Weighted cluster bounds for the extended Hubbard model on the diamond chain at n = 1

Spin-½ electrons move on an infinite one-dimensional lattice with sites A, B and C in each cell. Each cell's bonds, with the far end's cell offset in brackets, are A–B, A–C, B–A(1), C–A(1). Coordination numbers are 4 for A, and 2 for B and C.

  H = Σ_bonds [−t T_ij + V q_i q_j] + Σ_sites (U/2) q_i²,

with T_ij = Σ_σ (c†_iσ c_jσ + h.c.) and q_i = n_i − 1. Here t = 1, V = 1 and U = 6. There is n = 1 electron per site, and e is the ground-state energy per site. How well do clusters of 2 to 8 sites bound e from below?

Bounds are rounded outwards (lower ones down, upper ones up), and levels are rounded down unless marked “about”. Unless stated otherwise, gaps and percentages come from the printed numbers.

Single bonds. Sharing each site's terms equally among its bonds writes H as a sum of two-site operators h.
  4 per cell (1 = A, 2 = B): h = −T_12 + q_1 q_2 + 0.75 q_1² + 1.5 q_2². Its covalent and even ionic singlets form [[0, −2], [−2, 1.25]]. With N = 0 to 4 electrons the lowest levels are 3.25, 1.125 − 0.125√73 ≥ 0.0569, 0.625 − 0.125√281 ≥ −1.4704, 1.125 − 0.125√73 ≥ 0.0569 and 3.25.
The minima add, so e ≥ 4 × (−1.4704)/3 ≥ −1.9606.

Upper bounds come from trial states. Uncorrelated sites, filled at random so as to minimize just the on-site terms, have energy 0. A Hartree–Fock state (local spins up to 0.44, a net spin of 0.17 per site) gives e ≤ −0.4698. Matrix-product states of bond dimension 16, 40 and 100 give e ≤ −0.5237, −0.5245 and −0.5246, the last with Sᶻ = 1/2 per cell. A gap is the distance from a lower bound to −0.5246, relative to the energy 0.5246 gained over the uncorrelated sites.

Anderson's clusters. Averaging a ground state over the lattice's symmetries keeps its energy and gives equivalent terms equal means. The equivalent sites are B ~ C. So if a cluster operator h has the same total coefficient, for each type of term, as one cell of H, then 3e = ⟨h⟩, which is at least the lowest level λ of h over all sectors of particle number and Sᶻ. Particle–hole symmetry makes a chemical potential unnecessary. A cluster's means refer to the lowest state of h, or to a mixture if there are several. The table gives the lower bound on e when each total is shared equally, and when the shares are optimized. Sites are named by position, so B1 is site B of cell 1.
row | sites | shape | bonds | largest sector | equal weights | optimized | gap | seconds
(a) | A0 B0 C0 | path | 2 | 9 | −1.1888 | −1.1888 | 127% | <0.1
(b) | A0 B0 A1 | path | 2 | 9 | −1.0752 | −1.0752 | 105% | <0.1
(c) | A0 B0 C0 A1 | 4-ring | 4 | 36 | −0.7441 | −0.7441 | 42% | <0.1
(d) | A0 B0 C0 A1 B1 | 4-ring, one dangling site | 5 | 100 | −0.7589 | −0.6718 | 28% | 0.1
(e) | A0 B0 C0 A1 B1 C1 | 4-ring, two dangling sites | 6 | 400 | −0.7138 | −0.6052 | 15% | 0.2
(f) | A0 B0 C0 A1 B1 C1 A2 | two 4-rings | 8 | 1225 | −0.6473 | −0.5597 | 6.7% | 0.5
(g) | A0 B0 C0 A1 B1 C1 A2 B2 | two 4-rings, one dangling site | 9 | 4900 | −0.6508 | −0.5586 | 6.5% | 4
With equal weights (d) and (g) each lose to some smaller cluster. Optimized, (e) with 6 sites beats every equal-weight row.

Number the sites as listed, from 1. Row (d) has bonds 12 13 24 34 45. Its optimized weights round to
  h = −1.66(T_12 + T_13)/2 − 1.96(T_24 + T_34)/2 − 0.38 T_45 + 0.43 q_1² + 2.57 q_4² + 6.06(q_2² + q_3²)/2 − 0.06 q_5² + 0.3(q_1 q_2 + q_1 q_3)/2 + 3.43(q_2 q_4 + q_3 q_4)/2 + 0.27 q_4 q_5.
With 0, 1, 2, … electrons the lowest levels are about 13.00, 5.79, 0.99, −1.30, −2.018, −2.015, −2.018, −1.30, 0.99, 5.79, 13.00. The proved minimum gives e ≥ −2.0184/3 = −0.6728. A separate certificate, not shown, has less rounded coefficients, and its own minimum over all particle numbers gives −0.6718.

Row (e) has bonds 12 13 24 34 45 46. Its optimized weights round to
  h = −1.26(T_12 + T_13)/2 − 1.88(T_24 + T_34)/2 − 0.86(T_45 + T_46)/2 − 0.27 q_1² + 3.27 q_4² + 4.9(q_2² + q_3²)/2 + 1.1(q_5² + q_6²)/2 − 1.81(q_1 q_2 + q_1 q_3)/2 + 2.82(q_2 q_4 + q_3 q_4)/2 + 2.99(q_4 q_5 + q_4 q_6)/2.
The levels are about 13.00, 3.59, −0.44, −1.14, −1.48, −1.815, −1.816, −1.815, −1.48, −1.14, −0.44, 3.59, 13.00. The proved minimum gives e ≥ −1.8156/3 = −0.6052.

Row (g) has bonds 12 13 24 34 45 46 57 67 78. In its certificate, h is the sum over rows of the coefficient times the average of the operators.
operators | equal share | mean at equal shares (uncertified) | optimized coefficient, rounded
T_ij, total −4:
  T_12, T_13 | 2/9 | 0.90 | −0.59
  T_24, T_34 | 2/9 | 0.62 | −1.34
  T_45, T_46 | 2/9 | 0.78 | −1.38
  T_57, T_67 | 2/9 | 0.67 | −0.65
  T_78 | 1/9 | 1.13 | −0.04
q_i² on A, total 3:
  q_1² | 1/3 | 0.17 | −0.1
  q_4² | 1/3 | 0.24 | 3.13
  q_7² | 1/3 | 0.22 | −0.03
q_i² on B and C, total 6:
  q_2², q_3² | 2/5 | 0.14 | 2.88
  q_5², q_6² | 2/5 | 0.14 | 3.07
  q_8² | 1/5 | 0.12 | 0.05
q_i q_j, total 4:
  q_1 q_2, q_1 q_3 | 2/9 | −0.08 | −0.18
  q_2 q_4, q_3 q_4 | 2/9 | −0.05 | 2.19
  q_4 q_5, q_4 q_6 | 2/9 | −0.07 | 2.21
  q_5 q_7, q_6 q_7 | 2/9 | −0.05 | −0.09
  q_7 q_8 | 1/9 | −0.11 | −0.13
The levels are about 13.00, 5.12, 1.85, 0.68, −0.59, −1.57, −1.673, −1.673, −1.676, −1.673, −1.673, −1.57, −0.59, 0.68, 1.85, 5.12, 13.00. The proved minimum gives e ≥ −1.6762/3 ≥ −0.5588. A separate certificate with less rounded coefficients gives −0.5586. Equal weights let ⟨T_78⟩ exceed ⟨T_24⟩ by 0.51, and the optimum brings both to about 0.71.

Reweighting (g) gains 0.0922, or 73% of its gap at equal weights. By the unrounded bounds of separate runs, reweighting only T_ij gives 15% of that gain, only q_i q_j gives 8% and only q_i² gives 6%. Reweighting all but T_ij gives 69%, all but q_i q_j gives 92% and all but q_i² gives 18%.

The gap 0.0340 of (g) splits among the terms of H by the difference of their uncertified means:
term | coefficient per site | mean in the bound | in the best trial state | part of the gap
T_ij | −4/3 | 0.7100 | 0.6602 | 0.0664
q_i² on A | 1 | 0.2099 | 0.1983 | −0.0116
q_i² on B and C | 2 | 0.1242 | 0.1101 | −0.0282
q_i q_j | 4/3 | −0.0526 | −0.0471 | 0.0073
These approximate parts add up to 0.0339.

Result: −0.5586 ≤ e ≤ −0.5246, a gap of 6.5%. The lower bound comes from the separate certificate for row (g). The best mean-field energy found, −0.4698, is too high by 0.0548 to 0.0888.